Temple's bound with a proved gap for a 12-site piece of the triangular lattice in the Hubbard model

The sites, with one orbital each, lie on a triangular grid:

               1
 2   3       4   5
   6   7   8   9  10
        11  12

The 20 nearest-neighbour bonds are 2–3, 4–5, 6–7–8–9–10, 11–12, 1–4, 1–5, 2–6, 3–6, 3–7, 4–8, 4–9, 5–9, 5–10, 7–11, 8–11, 8–12 and 9–12. The Hamiltonian is H = −t Σ hᵢⱼ + U Σ nᵢ↑nᵢ↓, where hᵢⱼ = Σσ (c†ᵢσ cⱼσ + h.c.) hops along a bond. Here t = −1 and U = 3, so energies are in units of |t|.

With three electrons and total spin 1/2, this finite lattice model has 572 multiplets, with energies E₀ ≤ E₁ ≤ …. We bound E₀ from both sides, using only products of the Hamiltonian with vectors.

Bounds are rounded outwards: lower ones (including Temple's ρ) down, and upper ones (the mean energies) up. Differences and percentages come from the printed numbers.

Temple's inequality says that a state with mean energy m and variance σ² gives E₀ ≥ m − σ²/(ρ − m), provided that m < ρ ≤ E₁. It follows from ⟨(H − E₀)(H − ρ)⟩ ≥ 0. A Ritz value for E₁ is an upper bound, so it can't serve as ρ. But the repulsion is positive, so no level Eⱼ falls as U grows, and at U = 0 all are known. The one-electron levels are −2.1395, −1.8930, −1.6423, −1.3642, −1, −0.8844, −0.2645, 0.1397, 0.7014, 1.8941, 2.7211 and 3.7317. Listing their occupations from the lowest up, the free doublets begin:

level | occupations | energy
E₀ | 21 | −6.1720
E₁ | 12 | −5.9255
E₂ | 201 | −5.9213
E₃–E₄ | 111 | −5.6748
E₅ | 2001 | −5.6432

The free E₁ gives ρ = −5.926, but at U = 3 the best trial state has m = −5.8257308, which is above it. So start from E₃ ≥ −5.675 and raise U in steps, with the start and the steps planned from the numerical low spectrum up to the final U. Eⱼ ≥ x means that at most j levels lie below x, so finding i of them in a window under x leaves at most j − i below the window, there and at all larger U. Residuals verify each value to 10⁻⁴ (<0.01 s in all, without the planning).

U | known | eigenvalues found below that | conclusion
0.95 | E₃ ≥ −5.675 | −5.6844 | E₂ ≥ −5.685
1.45 | E₂ ≥ −5.685 | −5.6886 | E₁ ≥ −5.689

So ρ = −5.689 is valid at U = 3. The trial states are Lanczos vectors grown from the free ground doublet, which has Σ⟨nᵢ↑nᵢ↓⟩ = 3×0.001 + 0.003 + 2×0.004 + 0.021 + 0.078 + 0.051 + 0.018 + 0.006 + 0.032 = 0.220, and so m ≈ −6.1720 + 3×0.220. The tridiagonal matrix begins with −5.51, 1.34, 0.95, 1.32, 1.04 on its diagonal and 1.24, 3.00, 3.51, 3.24 beside it. Lehmann's bound is Temple's for the vector of the same Krylov space that makes it highest. Widths are shares of the 0.315 that m gains in all.

Lanczos steps | m ≥ E₀ | σ² | ρ − m | Temple | width | Lehmann | width
0 | −5.511 | 1.54 | −0.178 | no bound | – | no bound | –
1 | −5.73022 | 0.2707 | 0.04122 | −12.3 | 2086% | −11.8 | 1927%
2 | −5.779 | 0.1075 | 0.090 | −6.98 | 381% | −6.64 | 273%
3 | −5.800 | 0.0458 | 0.111 | −6.22 | 133% | −6.07 | 86%
4 | −5.810 | 0.0277 | 0.121 | −6.04 | 73% | −5.93 | 38%
6 | −5.8189 | 0.0107 | 0.1299 | −5.902 | 26% | −5.851 | 10%
8 | −5.822 | 0.00546 | 0.133 | −5.864 | 13% | −5.835 | 4.1%
10 | −5.8243 | 0.00282 | 0.1353 | −5.846 | 6.9% | −5.8299 | 1.8%
12 | −5.82523 | 0.000992 | 0.13623 | −5.8326 | 2.3% | −5.8275 | 0.72%
15 | −5.82560 | 0.000209 | 0.13660 | −5.8272 | 0.51% | −5.82613 | 0.17%
20 | −5.825722 | 0.000024 | 0.136722 | −5.82590 | 0.057% | −5.825775 | 0.017%
25 | −5.8257308 | 0.0000015 | 0.1367308 | −5.825742 | 0.0036% | −5.825735 | 0.0013%

Taking E₀ ≈ −5.8257308, after six steps the upper bound is off by 0.0068 and Temple's by 0.076. The inequality allows the admixed states to sit at ρ, 0.137 above E₀, while their typical excitation energy σ²/(m − E₀) is 0.0107/0.0068 ≈ 1.6. The numerical E₁ ≈ −5.577 in place of ρ would narrow Temple's last bracket by a factor of 1.82. Temple's last bound is −5.825742, and Lehmann's best gives −5.825735 ≤ E₀ ≤ −5.8257308. This doublet is nondegenerate, with the next at least 0.1367308 higher.